CH₃⁸⁺ as a kite: a two-sided bound from Temple's inequality, with the next level bounded by Sturmians

An electron moves around these fixed nuclei, with positions (x, y, z) in bohr:
  1: charge 6 at (0.003, 0, 0)
  2: charge 1 at (−0.249, 0, 0)
  3: charge 1 at (−0.165, 0.084, 0)
  4: charge 1 at (−0.165, −0.084, 0)
E is the ground-state energy. In atomic units, without the constant repulsion between the nuclei, H = −∇²/2 + V, where V is the sum over the nuclei of −(charge)/(distance from the nucleus). Write Δ for ∇².
A variational calculation with many Gaussians gives E ≈ −30.930 (computed). It guides the search, but the proof does not rely on it. The task is to bound E from both sides, without a basis set. Proved bounds are rounded outwards at each step, and the window comes from the printed bounds.

Let E₁ be the next level among states that are even in y and z, as the lowest one is. On these states (H − E)(H − E₁) ≥ 0, as no level lies between. For a trial state with mean ⟨H⟩ < E₁ and variance σ² = ⟨H²⟩ − ⟨H⟩², that gives
  ⟨H⟩ − σ²/(E₁ − ⟨H⟩) ≤ E ≤ ⟨H⟩ (Temple's inequality).
E₁ may be replaced by a proved lower bound that is still above ⟨H⟩, but not by a variational estimate, which is too high. So first bound E₁ from below.

Let T = (k² − ∇²)/2. By the Birman–Schwinger principle, H has as many levels below −k²/2 as −kT⁻¹V has eigenvalues above k. For one nucleus of charge Z, that operator's eigenvalues are Z/n, and its eigenfunctions are the Sturmians of shell n, which are hydrogen-like orbitals that all have the exponent k. Keep the shells n ≤ N on each nucleus, and raise its other eigenvalues to Z/(N + 1). In the inner product ⟨f|T|g⟩, that gives
  −kT⁻¹V ≤ C + F,
where the number C is the sum of Z/(N + 1) over the nuclei, and F is the sum of Z(1/n − 1/(N + 1)) times the projection on each shell that is kept. F has finite rank, so its eigenvalues are those of a small matrix of the Sturmians' overlaps. These are polynomials times exponentials, such as (1 + kR) exp(−kR) for two 1s Sturmians a distance R apart. If C plus F's second largest eigenvalue on these states is at most k, then E₁ ≥ −k²/2. Each step tries one more shell on each group of nuclei, up to N = 3, and keeps the best if it gains enough. Here are the smallest such k, rounded up, as shells are added, where N is listed for the groups of nuclei {1}, {2} and {3, 4}:
  N | size of the matrix | C | k | F's two largest eigenvalues | −k²/2, rounded down
  1, 1, 1 | 3 | 4.500 | 4.96 | 3.918, 0.452 | −12.4
One more step, not shown, raises the bound by less than 5% of its distance from the computed E, so it is not kept. At k = 4.96, the condition was verified in interval arithmetic, which proves E₁ ≥ −12.4.

Terms that are alike share a coefficient, and are written as sums:
  Σ is over all the nuclei
  Σ_A is over nucleus 1
  Σ_B is over nucleus 2
  Σ_C is over nuclei 3 and 4
  Σ_K is over the pairs (2, 3) and (2, 4), 0.12 apart
  Σ_L is over the pair (3, 4), 0.17 apart
  Σ_M is over the pairs (1, 3) and (1, 4), 0.19 apart
  Σ_N is over the pair (1, 2), 0.25 apart
Inside a sum, a is the electron's distance from the first nucleus and b from the second. So |∇a| = 1 and Δa = 2/a, and c = ∇a·∇b is the cosine of the angle between the directions to the two nuclei. Also r² = x² + y² + z².

Now take ψ = P, with P a combination of Slater-like functions, so that Hψ = VP − ΔP/2. The variance is the mean square of Hψ/ψ − ⟨H⟩, the deviation of the local energy. The tables of regions show where that is large, but do not steer the search. Each round scans a fixed list of functions, with exponents and constants sized from the variational calculation, skipping any that are nearly combinations of those in use. Of the candidates that do not raise ⟨H⟩ too far, it keeps the one that gives the least σ². The others shown are sampled afterwards, favouring a low σ² or ⟨H⟩ but leaving out near-ties with the one kept. These rounds are only computed, and the last state is then treated rigorously.

Using the computed E, draw an exponent at random near 0.9√(−2E), and round it. Start with equal orbitals on all the nuclei, P = Σ(exp(−7.5a)).
Then ⟨H⟩ ≈ −26.2 and σ² ≈ 470. Temple's correction is about 470/14 ≈ 34.

Round 1. The variance comes from these regions:
  region | probability | share of σ² | mean deviation there
  within 0.05 of nucleus 1 | 1% | 9% | −60
  within 0.05 of nucleus 2 | 1% | 22% | 60
  within 0.05 of nucleus 3 or 4 | 3% | 38% | 60
  in between | 83% | 30% | −2
  over 0.3 from every nucleus | 12% | 1% | −4.1
Some of the candidates have these Laplacians:
  f = Σ_N(exp(−6a − 1.5b)), Δf = Σ_N((−12/a − 3/b + 38.25 + 18c) exp(−6a − 1.5b)).
  f = y² exp(−10√(0.03 + r²)), Δf = (2 + 100r²y²/(0.03 + r²) + 10r²y²/((0.03 + r²)√(0.03 + r²)) − 70y²/√(0.03 + r²)) exp(−10√(0.03 + r²)).
  f = Σ_K((a + b)² exp(−3.75a − 3.75b)), Δf = Σ_K((4(a + b)/a − 7.5(a + b)²/a + 4(a + b)/b − 7.5(a + b)²/b + 4(1 + c) − 30(1 + c)(a + b) + 28.125(1 + c)(a + b)²) exp(−3.75a − 3.75b)).
  f = Σ_K(exp(−3.75a − 7.5b)), Δf = Σ_K((−7.5/a − 15/b + 14.0625(5 + 4c)) exp(−3.75a − 7.5b)).
With the coefficients that minimize σ² for each of the 90 candidates, the results include:
  function | its coefficient | ⟨H⟩ | σ²
  Σ_N(exp(−6a − 1.5b)) | 40 | −30.90 | 7.58
  y² exp(−10√(0.03 + r²)) | 100 | −25.94 | 422
  Σ_K((a + b)² exp(−3.75a − 3.75b)) | 9.7 | −23.17 | 171
  Σ_K(exp(−3.75a − 7.5b)) | −1.3 | −28.73 | 133
Keep Σ_N(exp(−6a − 1.5b)). Rounded, P = Σ(exp(−7.5a)) + 40 Σ_N(exp(−6a − 1.5b)).
Then ⟨H⟩ ≈ −30.90 and σ² ≈ 7.6. Temple's correction is about 7.6/19 ≈ 0.40.

Round 2. The variance comes from these regions:
  region | probability | share of σ² | mean deviation there
  within 0.05 of nucleus 1 | 3% | 6% | −0.8
  within 0.05 of nucleus 2 | under 0.5% | 44% | 20
  within 0.05 of nucleus 3 or 4 | 2% | 22% | −7
  in between | 83% | 28% | within ±0.05
  over 0.3 from every nucleus | 12% | under 0.5% | 0.4
Some of the candidates have these Laplacians:
  f = Σ_K(exp(−6a − 1.5b)), Δf = Σ_K((−12/a − 3/b + 38.25 + 18c) exp(−6a − 1.5b)).
  f = Σ_C(a³ exp(−7.5a)), Δf = Σ_C((12a − 60a² + 56.25a³) exp(−7.5a)).
  f = Σ_N(exp(−1.5a − 6b)), Δf = Σ_N((−3/a − 12/b + 38.25 + 18c) exp(−1.5a − 6b)).
  f = Σ_C(a² exp(−10a)), Δf = Σ_C((6 − 60a + 100a²) exp(−10a)).
  f = r² exp(−7.5√(0.1 + r²)), Δf = (6 + 56.25r⁴/(0.1 + r²) + 7.5r⁴/((0.1 + r²)√(0.1 + r²)) − 52.5r²/√(0.1 + r²)) exp(−7.5√(0.1 + r²)).
  f = Σ_N(exp(−3.75a − 3.75b)), Δf = Σ_N((−7.5/a − 7.5/b + 28.125(1 + c)) exp(−3.75a − 3.75b)).
With the coefficients that minimize σ² for each of the 89 candidates, the results include:
  function | its coefficient | ⟨H⟩ | σ²
  Σ_K(exp(−6a − 1.5b)) | −0.83 | −30.916 | 1.78
  Σ_C(a³ exp(−7.5a)) | no gain (meaning under about 1%)
  Σ_N(exp(−1.5a − 6b)) | −2.1 | −30.920 | 1.51
  Σ_C(a² exp(−10a)) | no gain
  r² exp(−7.5√(0.1 + r²)) | no gain
  Σ_N(exp(−3.75a − 3.75b)) | −5.0 | −30.924 | 2.34
Keep Σ_N(exp(−1.5a − 6b)). Rounded, P = Σ(exp(−7.5a)) + 20 Σ_N(exp(−6a − 1.5b)) − 2.1 Σ_N(exp(−1.5a − 6b)).
Then ⟨H⟩ ≈ −30.919 and σ² ≈ 1.5. Temple's correction is about 1.5/19 ≈ 0.079.

Round 3. The variance comes from these regions:
  region | probability | share of σ² | mean deviation there
  within 0.05 of nucleus 1 | 3% | 19% | 0.5
  within 0.05 of nucleus 2 | under 0.5% | 3% | 1.4
  within 0.05 of nucleus 3 or 4 | 2% | 8% | 1.3
  in between | 83% | 68% | −0.1
  over 0.3 from every nucleus | 12% | 2% | 0.37
Some of the candidates have these Laplacians:
  f = Σ_M((a² − b²) exp(−10a)), Δf = Σ_M((−60a + 20b²/a + 100a² − 100b² + 40bc) exp(−10a)).
  f = Σ_N(exp(−7.5b)/(0.5 + a)), Δf = Σ_N((−15/(b(0.5 + a)) + 56.25/(0.5 + a) − 2/(a(0.5 + a)²) + 15c/(0.5 + a)² + 2/(0.5 + a)³) exp(−7.5b)).
  f = x exp(−7.5√(0.03 + r²))/(0.03 + r²), Δf = (−37.5x/((0.03 + r²)√(0.03 + r²)) − 10x/(0.03 + r²)² + 56.25r²x/(0.03 + r²)² + 37.5r²x/((0.03 + r²)²√(0.03 + r²)) + 8r²x/(0.03 + r²)³) exp(−7.5√(0.03 + r²)).
  f = Σ_N(exp(−10a − 10b)), Δf = Σ_N((−20/a − 20/b + 200 + 200c) exp(−10a − 10b)).
With the coefficients that minimize σ² for each of the 88 candidates, the results include:
  function | its coefficient | ⟨H⟩ | σ²
  Σ_M((a² − b²) exp(−10a)) | −5.3 | −30.927 | 0.844
  Σ_N(exp(−7.5b)/(0.5 + a)) | −0.38 | −30.918 | 1.46
  x exp(−7.5√(0.03 + r²))/(0.03 + r²) | 0.35 | −30.927 | 0.711
  Σ_N(exp(−10a − 10b)) | −2.6 | −30.921 | 0.977
Keep x exp(−7.5√(0.03 + r²))/(0.03 + r²). Rounded, P = Σ(exp(−7.5a)) + 21 Σ_N(exp(−6a − 1.5b)) − 2.2 Σ_N(exp(−1.5a − 6b)) + 0.35x exp(−7.5√(0.03 + r²))/(0.03 + r²).
Then ⟨H⟩ ≈ −30.927 and σ² ≈ 0.72. Temple's correction is about 0.72/19 ≈ 0.038.

Round 4. The variance comes from these regions:
  region | probability | share of σ² | mean deviation there
  within 0.05 of nucleus 1 | 3% | 33% | 0.8
  within 0.05 of nucleus 2 | under 0.5% | 4% | 0.6
  within 0.05 of nucleus 3 or 4 | 1% | 13% | 0.1
  in between | 83% | 46% | −0.1
  over 0.3 from every nucleus | 13% | 4% | 0.42
Some of the candidates have these Laplacians:
  f = Σ_L((a + b) exp(−3.75a − 3.75b)), Δf = Σ_L((2/a − 7.5(a + b)/a + 2/b − 7.5(a + b)/b − 15(1 + c) + 28.125(1 + c)(a + b)) exp(−3.75a − 3.75b)).
  f = Σ_B(exp(−20a)), Δf = Σ_B((400 − 40/a) exp(−20a)).
  f = Σ_K(a exp(−7.5b)), Δf = Σ_K((2/a − 15a/b + 56.25a − 15c) exp(−7.5b)).
  f = Σ_L((a² − b²) exp(−20a) + (b² − a²) exp(−20b)), Δf = Σ_L((−120a + 40b²/a + 400a² − 400b² + 80bc) exp(−20a) + (40a²/b − 120b − 400a² + 80ac + 400b²) exp(−20b)).
With the coefficients that minimize σ² for each of the 87 candidates, the results include:
  function | its coefficient | ⟨H⟩ | σ²
  Σ_N(exp(−10a − 10b)) | −1.7 | −30.928 | 0.513
  Σ_L((a + b) exp(−3.75a − 3.75b)) | 0.39 | −30.927 | 0.684
  Σ_C(a³ exp(−7.5a)) | −1.9 | −30.928 | 0.685
  Σ_N(exp(−3.75a − 3.75b)) | 0.44 | −30.927 | 0.703
  Σ_B(exp(−20a)) | −0.087 | −30.928 | 0.652
  Σ_K(a exp(−7.5b)) | 0.33 | −30.927 | 0.682
  Σ_L((a² − b²) exp(−20a) + (b² − a²) exp(−20b)) | 2.8 | −30.928 | 0.613
Keep Σ_N(exp(−10a − 10b)). Rounded, P = Σ(exp(−7.5a)) + 22 Σ_N(exp(−6a − 1.5b)) − 2 Σ_N(exp(−1.5a − 6b)) + 0.3x exp(−7.5√(0.03 + r²))/(0.03 + r²) − 1.7 Σ_N(exp(−10a − 10b)).
Then ⟨H⟩ ≈ −30.928 and σ² ≈ 0.52. Temple's correction is about 0.52/19 ≈ 0.027.

Round 5. The variance comes from these regions:
  region | probability | share of σ² | mean deviation there
  within 0.05 of nucleus 1 | 3% | 37% | −0.2
  within 0.05 of nucleus 3 or 4 | 1% | 14% | −0.9
  over 0.3 from every nucleus | 13% | 7% | 0.5
  elsewhere | 83% | 42% | within ±0.05
Some of the candidates have these Laplacians:
  f = Σ_L(exp(−3.75a − 3.75b)), Δf = Σ_L((−7.5/a − 7.5/b + 28.125(1 + c)) exp(−3.75a − 3.75b)).
  f = r² exp(−7.5√(0.03 + r²)), Δf = (6 + 56.25r⁴/(0.03 + r²) + 7.5r⁴/((0.03 + r²)√(0.03 + r²)) − 52.5r²/√(0.03 + r²)) exp(−7.5√(0.03 + r²)).
  f = Σ_A(exp(−7.5a)), Δf = Σ_A((56.25 − 15/a) exp(−7.5a)).
With the coefficients that minimize σ² for each of the 86 candidates, the results include:
  function | its coefficient | ⟨H⟩ | σ²
  Σ_L(exp(−3.75a − 3.75b)) | no gain
  r² exp(−7.5√(0.03 + r²)) | −3.3 | −30.929 | 0.470
  Σ_A(exp(−7.5a)) | 0.54 | −30.928 | 0.472
  Σ_L((a + b) exp(−3.75a − 3.75b)) | −1.1 | −30.929 | 0.436
  Σ_M((a² − b²) exp(−10a)) | −5.1 | −30.928 | 0.328
Keep Σ_M((a² − b²) exp(−10a)). Rounded, P = Σ(exp(−7.5a)) + 21 Σ_N(exp(−6a − 1.5b)) − 1.8 Σ_N(exp(−1.5a − 6b)) + 0.02x exp(−7.5√(0.03 + r²))/(0.03 + r²) − 2.5 Σ_N(exp(−10a − 10b)) − 5 Σ_M((a² − b²) exp(−10a)).
Then ⟨H⟩ ≈ −30.928 and σ² ≈ 0.34. Temple's correction is about 0.34/19 ≈ 0.018.
One more round finds a smaller σ², but it is below the search's preset floor on σ², so that state is not kept, and the search stops.

For the last state kept, integration with interval arithmetic on boxes, with separate bounds at the nuclei and far away, gives −30.9296 ≤ ⟨H⟩ ≤ −30.9266 and σ² ≤ 0.338. Temple's correction is at most 0.338/18.5 ≤ 0.0183, which proves −30.9479 ≤ E ≤ −30.9266, a window of 0.021.